Building the Kantorovich potential of five electrons on 8 sites of a square lattice

A finite lattice model has five electrons, at most two per site. The sites are A (0,0), B (1,0), C (2,0), D (3,0), E (1,1), F (2,1), G (3,1), H (2,2):

  A B C D
    E F G
      H

The gate-screened pair energy 200(1/r − 1/√(r² + 36)) is rounded to w = 167, 109, 68, 58, 41, 37, 34 at squared distances r² = 1, 2, 4, 5, 8, 9, 10. A pair on one site has w = 250. The mean occupations are ρ = A 0.6, B 0.2, C 0.4, D 0.6, E 1, F 0.4, G 0.8, H 1. A plan is a mixture of configurations (lists of occupied sites) with these means, and V is the least mean repulsion of any plan. No quantum state with these occupations has less.

The pair energies are
    A   B   C   D   E   F   G   H
A 250 167  68  37 109  58  34  41
B     250 167  68 167 109  58  58
C         250 167 109 167 109  68
D             250  58 109 167  58
E                 250 167  68 109
F                     250 167 167
G                         250 109
H                             250

Given any potential u on the sites, call a configuration's repulsion minus its sum of u its net energy. If c is the lowest of the 504 net energies, averaging gives V ≥ c + Σ u_i ρ_i. Start from the potential of ρ less the one unit of charge nearest the site (its own first), rounded: u = A 228, B 389, C 405, D 329, E 407, F 556, G 386, H 361. The lowest is ABDFH, with c = 872 − 228 − 389 − 329 − 556 − 361 = −991, so V ≥ −991 + 1873.2 = 882.2.

If every lowest configuration has at most k electrons in a set S, but ρ(S) > k, raising u on S by δ gains δ(ρ(S) − k), until a fuller configuration ties. Each step scans many sets for an S with a large gain. It lists the configurations that are lowest, then one that ties with them soonest and its present net energy.
1. S = DEG has ρ = 2.4 but gets 1 from ABDFH. BDEFH has 2 there, at 1070 − 389 − 329 − 407 − 556 − 361 = −972, so δ = 19. Now u = (228, 389, 405, 348, 426, 556, 405, 361), c = −1010, V ≥ 908.8.
2. S = CDEFGH has ρ = 4.2 but gets at most 4 from ABDFH, BDEFH. CDEGH has 5 there, at 1022 − 405 − 348 − 426 − 405 − 361 = −923, so δ = 87. Now u = (228, 389, 492, 435, 513, 643, 492, 448), c = −1358, V ≥ 926.2.
3. S = AG has ρ = 1.4 but gets at most 1 from BDEFH, CDEGH. ACEGH has 2 there, at 824 − 228 − 492 − 513 − 492 − 448 = −1349, so δ = 9. Now u = (237, 389, 492, 435, 513, 643, 501, 448), c = −1367, V ≥ 929.8.
4. S = F has ρ = 0.4 but gets none from ACEGH, CDEGH. ADEFH has 1 there, at 913 − 237 − 435 − 513 − 643 − 448 = −1363, so δ = 4. Now u = (237, 389, 492, 435, 513, 647, 501, 448), c = −1367, V ≥ 931.4.
5. S = FG has ρ = 1.2 but gets 1 from ACEGH, ADEFH, CDEGH. DEFGH has 2 there, at 1179 − 435 − 513 − 647 − 501 − 448 = −1365, so δ = 2. Now u = (237, 389, 492, 435, 513, 649, 503, 448), c = −1369, V ≥ 931.8.
6. S = B has ρ = 0.2 but gets none from ACEGH, ADEFH, CDEGH, DEFGH. BDEGH has 1 there, at 920 − 389 − 435 − 513 − 503 − 448 = −1368, so δ = 1. Now u = (237, 390, 492, 435, 513, 649, 503, 448), c = −1369, V ≥ 932.

The lowest configurations can now be mixed into ρ, and such a plan attains the bound:
probability | configuration | repulsion | sum of u
0.4 | ACEGH | 68 + 109 + 34 + 41 + 109 + 109 + 68 + 68 + 109 + 109 = 824 | 2193
0.2 | ADEFH | 37 + 109 + 58 + 41 + 58 + 109 + 58 + 167 + 109 + 167 = 913 | 2282
0.2 | BDEGH | 68 + 167 + 58 + 58 + 58 + 167 + 58 + 68 + 109 + 109 = 920 | 2289
0.2 | DEFGH | 58 + 109 + 167 + 58 + 167 + 68 + 109 + 167 + 167 + 109 = 1179 | 2548
Hence V = 0.4·824 + 0.2·913 + 0.2·920 + 0.2·1179 = 932, which is 573.48 below the mean field, ½Σ_ij w_ij ρ_i ρ_j = 1505.48. Relative to that 573.48, the gap was 8.7% initially, 4.0% after step 1, 0.38% after step 3 and 0.035% after step 5.